The Neumann gap of a polyomino of 23 squares

· · · A · ·
· B C D E F
G H I J K L
M N O P Q R
S T U V W ·

With ∂ψ/∂n = 0 on the boundary of these 23 unit squares, the continuum −∇² has λ₁ = 0. Bound λ₂. Where is its eigenfunction steepest?

Bounds are rounded outwards (lower ones down, upper ones up). Widths come from the printed bounds.

Let m be the mean of ψ on a square. Over adjacent pairs, Σ(m − m′)² ≤ ∫|∇ψ|², and the variance within the squares is at most ∫|∇ψ|²/π². Adding the variances between and within them gives 1/λ₂ ≤ 1/a + 1/π², where a is the gap of the squares' graph Laplacian.

Dropping BH, DJ, EK, FL, MN, NO, OP, PQ, QR, ST, TU, UV and VW leaves a tree. Join every pair of squares by its path. By Cauchy–Schwarz, 23/a is at most the largest total length of the paths through one link.

link | smaller side | sizes | each side's summed distances to it | total length
IJ | JKLPQRVW | 8, 15 | 14, 33 | 8×15 + 15×14 + 8×33 = 594
CI | ABCDEF | 6, 17 | 9, 40 | 6×17 + 17×9 + 6×40 = 495
HI | GHMNST | 6, 17 | 9, 40 | 6×17 + 17×9 + 6×40 = 495
JK | KLQRW | 5, 18 | 6, 51 | 5×18 + 18×6 + 5×51 = 453
CD | ADEF | 4, 19 | 4, 58 | 4×19 + 19×4 + 4×58 = 384
GH | GMS | 3, 20 | 3, 60 | 3×20 + 20×3 + 3×60 = 300
GM | MS | 2, 21 | 1, 80 | 2×21 + 21×1 + 2×80 = 223
DE | EF | 2, 21 | 1, 78 | 2×21 + 21×1 + 2×78 = 219
KL | LR | 2, 21 | 1, 72 | 2×21 + 21×1 + 2×72 = 207
KQ | QW | 2, 21 | 1, 72 | 2×21 + 21×1 + 2×72 = 207
HN | NT | 2, 21 | 1, 63 | 2×21 + 21×1 + 2×63 = 189
JP | PV | 2, 21 | 1, 59 | 2×21 + 21×1 + 2×59 = 181
IO | OU | 2, 21 | 1, 52 | 2×21 + 21×1 + 2×52 = 167
MS | S | 1, 22 | 0, 101 | 22 + 101 = 123
EF | F | 1, 22 | 0, 99 | 22 + 99 = 121
LR | R | 1, 22 | 0, 93 | 22 + 93 = 115
QW | W | 1, 22 | 0, 93 | 22 + 93 = 115
NT | T | 1, 22 | 0, 84 | 22 + 84 = 106
AD | A | 1, 22 | 0, 80 | 22 + 80 = 102
PV | V | 1, 22 | 0, 80 | 22 + 80 = 102
OU | U | 1, 22 | 0, 73 | 22 + 73 = 95
BC | B | 1, 22 | 0, 65 | 22 + 65 = 87

So a ≥ 23/594 and λ₂ ≥ 0.0385. The full Laplacian has the diagonal (1, 2, 3, 4, 3, 2, 2, 4, 4, 4, 4, 3, 3, 4, 4, 4, 4, 2, 2, 3, 3, 3, 2). With 0.282 taken off it, the pivots are 0.718, 1.72, 2.14, 1.86, 2.18, 1.26, 1.72, 2.34, 2.30, 2.06, 2.01, 0.641, 1.78, 1.18, −2.48, 10.2, 4.76, 1.65, 1.06, 0.781, 0.666, 1.69, 0.038. Only O's is negative, so a > 0.282 and λ₂ ≥ 0.274. From above, try a bilinear ψ with these corner values:

  ·   ·   · −11 −10   ·   ·
  ·  10   6  −6 −12 −19 −21
 20  14   7  −2 −11 −18 −21
 20  18  10   0  −9 −16 −19
 22  20  12   2  −7 −13 −18
 23  20  13   3  −6  −9   ·

Summed from A to W, ∫|∇ψ|² = (100 + 228 + 708 + 384 + 300 + 40 + 136 + 412 + 580 + 510 + 318 + 78 + 48 + 408 + 624 + 510 + 292 + 124 + 40 + 340 + 606 + 492 + 168)/6 = 1241, ∫ψ² = (3460 + 3192 + 408 + 2352 + 8250 + 14062 + 11728 + 5608 + 796 + 1344 + 6720 + 12360 + 14424 + 8304 + 1608 + 696 + 4702 + 9862 + 16276 + 9676 + 2328 + 390 + 2838)/36 = 11782/3 and ∫ψ = −5/4. Without its mean, ψ gives λ₂ ≤ 0.316. On triangles of diameter h, Crouzeix–Raviart elements with Liu's correction, and conforming linear ones, give these lower and upper bounds:

h | edges | lower | upper | width/upper | time
1 | 149 | 0.289 | 0.314 | 8.0% | 10 ms
1/2 | 574 | 0.2968 | 0.3054 | 2.8% | 30 ms
1/4 | 2252 | 0.2993 | 0.3025 | 1.1% | 70 ms
1/8 | 8920 | 0.3003 | 0.3015 | 0.40% | 0.5 s (also bounding λ₃ to λ₆)

As the last mesh also gives λ₃ ≥ 0.582, the level is simple. An accurate trial state spends these percentages of its kinetic energy in each square, uncertified:

· · · 1 · ·
· 3 8 6 4 1
2 6 8 7 4 1
1 5 8 7 5 2
1 4 7 6 3 ·

C, I and O take 24% of it, on 13% of the area.